Consistent marginals for the spin-½ XY chain

Each site n ∈ ℤ has a spin Sₙ of length ½ (ħ = 1), and

H = Σₙ [SˣₙSˣₙ₊₁ + 0.5 SʸₙSʸₙ₊₁].

Bound the ground-state energy per site, e, by requiring a cluster's density matrix to look translation invariant.

Gaps and percentages come from the printed, rounded numbers.

On S₁…S₄, sharing each term equally among its copies gives

K = (1/3) (Sˣ₁Sˣ₂ + Sˣ₂Sˣ₃ + Sˣ₃Sˣ₄) + (1/6) (Sʸ₁Sʸ₂ + Sʸ₂Sʸ₃ + Sʸ₃Sʸ₄),

whose translates add up to H. The sectors of K begin at −0.28965 for even parity of the number of steps down from all spins up and −0.255 for odd. So e ≥ −0.2897 (bounds are verified and rounded outwards). Averaged over translations, the true state has the same reduced density matrix (marginal) on S₁S₂S₃ and S₂S₃S₄, and minimizing ⟨K⟩ under that condition raises the bound to −0.2796. To see what matters, each row below requires one more operator to have the same mean on all its copies in the cluster. Each was picked for its gain and simplicity, from up to 13 tried at that step.

operator | copies' means in the previous optimal density matrix | e ≥ | part of the full gain so far
SˣₙSˣₙ₊₁ | −0.243, −0.177, −0.243 | −0.2796 | 100%

The multipliers of these conditions add terms that cancel between translates. Rounded, they give the certificate

K′ = Sˣ₂Sˣ₃ + 0.25 Sʸ₁Sʸ₂ + 0.25 Sʸ₃Sʸ₄.

The sectors of K′ begin at −√5/8 ≈ −0.27951 for even parity and −√5/8 ≈ −0.27951 for odd. So e ≥ −0.2796.

On S₁…S₅, equal shares give −0.27362, and equal marginals on S₁…S₄ and S₂…S₅ give −0.26934.

operator | copies' means in the previous optimal density matrix | e ≥ | part of the full gain so far
SˣₙSˣₙ₊₁ | −0.239, −0.214, −0.214, −0.239 | −0.26958 | 94%
SʸₙSʸₙ₊₁ | −0.091, −0.079, −0.079, −0.091 | −0.26934 | 100%

Rounded, the multipliers of these conditions give

K″ = 0.1 Sˣ₁Sˣ₂ + 0.4 Sˣ₂Sˣ₃ + 0.4 Sˣ₃Sˣ₄ + 0.1 Sˣ₄Sˣ₅ + 0.1 Sʸ₁Sʸ₂ + 0.15 Sʸ₂Sʸ₃ + 0.15 Sʸ₃Sʸ₄ + 0.1 Sʸ₄Sʸ₅.

The sectors of K″ begin at −(2 + √77)/40 ≈ −0.269374 for even parity and −(2 + √77)/40 ≈ −0.269374 for odd. So e ≥ −0.26938. The last row's −0.26934 uses the multipliers before rounding, in a separate certificate.

Matrix-product states of bond dimension χ give e ≤ −0.2656 (χ = 2) and −0.2658 (χ = 4 to 32). The best product state found has −0.2500, so the correlation energy is about 0.0158. The table's three lower bounds impose no condition, equal means for the terms of H, and equal marginals. The gap from the third to −0.2658 is given relative to the correlation energy.

cluster | states | no condition | terms of H | marginals | gap | time
S₁S₂ | 4 | −0.375 | −0.375 | −0.375 | 691% | 0.02 s
S₁S₂S₃ | 8 | −0.2796 | −0.2796 | −0.2796 | 87% | 0.02 s
S₁…S₄ | 16 | −0.2897 | −0.2796 | −0.2796 | 87% | 0.03 s
S₁…S₅ | 32 | −0.27362 | −0.26934 | −0.26934 | 22% | 0.03 s
S₁…S₆ | 64 | −0.277 | −0.26934 | −0.26934 | 22% | 0.06 s
S₁…S₇ | 128 | −0.2712 | −0.2670 | −0.2670 | 7.6% | 0.5 s

Hence −0.2670 ≤ e ≤ −0.2658. The lower bound comes from the marginals on S₁…S₇, by a separate certificate that is not printed. On S₁…S₇, operators outside H add nothing to the digits of −0.2670.

uncertified mean | optimum on 4 spins | on 7 | trial state
SˣₙSˣₙ₊₁ | −0.224 | −0.231 | −0.234
SʸₙSʸₙ₊₁ | −0.112 | −0.073 | −0.065

The optimum has entropy under 0.01 bits on S₁…S₄ but 1.00 on S₁S₂S₃, a drop that no translation-invariant state can have. On S₁…S₇ the drop is 0.17 bits.

With coefficient g on O = SʸₙSʸₙ₊₁, equal marginals within S₁…S₆ and freshly optimized trial states with χ ≤ 16 give:

g | e ≥ | e ≤ | product state | gap | ⟨O⟩ at the optimum | in the trial state
0.25 | −0.25440 | −0.25392 | −0.25000 | 12% | −0.037 | −0.032
0.5 | −0.26934 | −0.2658 | −0.2500 | 22% | −0.083 | −0.065
0.75 | −0.2961 | −0.2866 | −0.2500 | 26% | −0.130 | −0.102
1 | −0.334 | −0.318 | −0.250 | 24% | −0.167 | −0.158
1.5 | −0.429 | −0.417 | −0.375 | 29% | −0.209 | −0.219